Li₂⁵⁺ along a magnetic field of 1.2e9 T

Nuclei of charges 3 and 3 are fixed on the z axis at −0.05 and 0.05, at distances r₁ and r₂ from the electron. In atomic units the nonrelativistic electron has H = ½(p + A)² − 2500 − 3/r₁ − 3/r₂, with A = 2500(−y, x, 0), so B = 5000, and the lowest Landau level is at 0. In the 3D continuum, enclose E, the lowest level with L_z = −1.

Bounds, including those on constants and percentages, are rounded outwards (lower ones down, upper ones up), as are the least and greatest depths. Gaps and percentages come from the printed numbers.

A share 0.042 of p²/2 holds the united charge's level n = 2 at −4.5/0.042, and lowers the Landau level by 5000(1 − √0.958) ≈ 106, so E ≥ −214.

The Landau level n costs 5000n. Let Vₙ(z) be the attraction's element between levels 0 and n. A unit charge at the origin has V₀ = 50·[(1 − 2ζ²)g + 2ζ]/2, with ζ = 50·|z| and g = √π exp(ζ²) erfc ζ. That peaks at ½√(2500π) ≤ 44.4, where (Vₙ/V₀)² = 1/8, 3/64 and 25/1024 for n = 1, 2, 3, and falls as 1/|z| − 0.0004/|z|³. On n ≥ 1, a computed matrix norm gives 1/r ≤ 0.73n√B, so the attraction uses at most 6·0.73/√5000 ≤ 0.062 of those levels' cost. Completing the square on them puts E between the lowest levels of the 1D wells V₀ (of all the nuclei) and
  W = V₀ + Y/0.938,  Y = Σ Vₙχₙ over all n ≥ 1.
Freezing z gives χₙ = Vₙ/(5000n), and Schur's test allows the smoothed χₙ = (5000n + ½p_z²)⁻¹Vₙ. The table's Y is summed from unrounded Vₙ.
z | axial attraction | V₀ | V₁ | V₂ | frozen Y | smoothed Y
0 | 120 | 105 | 7.99 | 1.3 | 0.013 | 0.017
0.05 | ∞ | 162 | 47.7 | 29 | 0.60 | 0.45
0.0575 | 428 | 149 | 37.6 | 20 | 0.34 | 0.29
0.065 | 226 | 129 | 25.1 | 11 | 0.14 | 0.14
0.08 | 123 | 97.9 | 10.9 | 3.0 | 0.025 | 0.031
0.11 | 68.8 | 63.9 | 2.83 | 0.36 | 0.0016 | 0.0020
0.2 | 32.0 | 31.6 | 0.286 | 0.0075 | 1.6e-5 | 1.7e-5
0.65 | 9.29 | 9.28 | 0.00637 | 1.2e-5 | 8.1e-9 | 8.1e-9

A well of given area binds most as a delta function. With V₀ ≤ min(44.4, 1/distance) per unit charge, V₀'s part above 120 has area at most 12 ln(266.4/120), and the frozen term adds 0.055, making 9.63 at most. So E ≥ −120 − 9.63²/2 ≥ −167.

The nodes of u″ = −q²u, q² = 2(depth + ε), count the levels below ε. Take ε = −97.3 with the frozen W's greatest depth in each step, and ε = −78.2 with V₀'s least. Start from u′(0) = 0, by symmetry, and carry q and u′/u unrounded.
z | greatest | q | final u′/u | least | q | final u′/u
0 to 0.019 | 115 | 5.95 | −0.675 | 105 | 7.32 | −1.03
0.019 to 0.03 | 129 | 7.96 | −1.38 | 114 | 8.46 | −1.84
0.03 to 0.039 | 146 | 9.87 | −2.29 | 128 | 9.98 | −2.78
0.039 to 0.051 | 163 | 11.5 | −3.99 | 145 | 11.6 | −4.55
0.051 to 0.061 | 162 | 11.4 | −5.51 | 139 | 11.0 | −6.04
0.061 to 0.07 | 141 | 9.35 | −6.63 | 117 | 8.81 | −7.13
0.07 to 0.081 | 118 | 6.43 | −7.64 | 96.2 | 6.00 | −8.17
0.081 to 0.1 | 96.4 | 1.34i | −8.90 | 72.3 | 3.44i | −9.40
0.1 to 0.12 | 72.6 | 7.03i | −9.62 | 57.2 | 6.48i | −10.5
0.12 to 0.16 | 57.4 | 8.93i | −10.4 | 40.5 | 8.68i | −12.9
Beyond 0.16 the depths 40.7 and 0 add a node if u′/u < −10.6 and −12.5. With 0 and 1 nodes in z > 0, −97.3 ≤ E ≤ −78.2.

With fine steps, and χ₁ to χ_N smoothed and used in the trial f(z)(|0⟩ + Σχₙ|n⟩):
N | lower | upper | gap/binding | seconds
0 | −88.33 | −88.19 | 0.16% | 0.5
1 | −88.310 | −88.277 | 0.037% | 0.5
3 | −88.308 | −88.290 | 0.020% | 0.5
10 | −88.308 | −88.293 | 0.017% | 0.5
40 | −88.308 | −88.293 | 0.017% | 0.5
Relative gaps use the electron's binding energy at the best upper bound, 88.293, or about 2400 eV. The adiabatic approximation, which keeps V₀ alone, has its level between −88.199 and −88.194. So the fine steps account for a gap of at most 0.0057%, and that approximation misses between 0.10% and 0.13% of the binding. The binding energy is overstated 2.4 times by the shared kinetic energy and 1.89 times by the delta-well inequality.

The adiabatic state has ⟨V₀⟩ ≈ 107 and √⟨z²⟩ ≈ 0.0837 (uncertified), and rms distance from the axis √(4/5000) ≈ 0.0283.

At spacing R the nuclei repel with 9/R:
R | E from | to | total from | to
0.025 | −104.42 | −104.38 | 255.58 | 255.62
0.05 | −99.74 | −99.71 | 80.26 | 80.29
0.075 | −94.04 | −94.01 | 25.96 | 25.99
0.1 | −88.31 | −88.29 | 1.69 | 1.71
0.15 | −78.23 | −78.21 | −18.23 | −18.21
0.2 | −70.36 | −70.34 | −25.36 | −25.34
0.4 | −53.76 | −53.75 | −31.26 | −31.25
These points don't bracket a minimum. A lone Li²⁺ with L_z = −1 has its lowest level between −42.19 and −42.18, below every total here.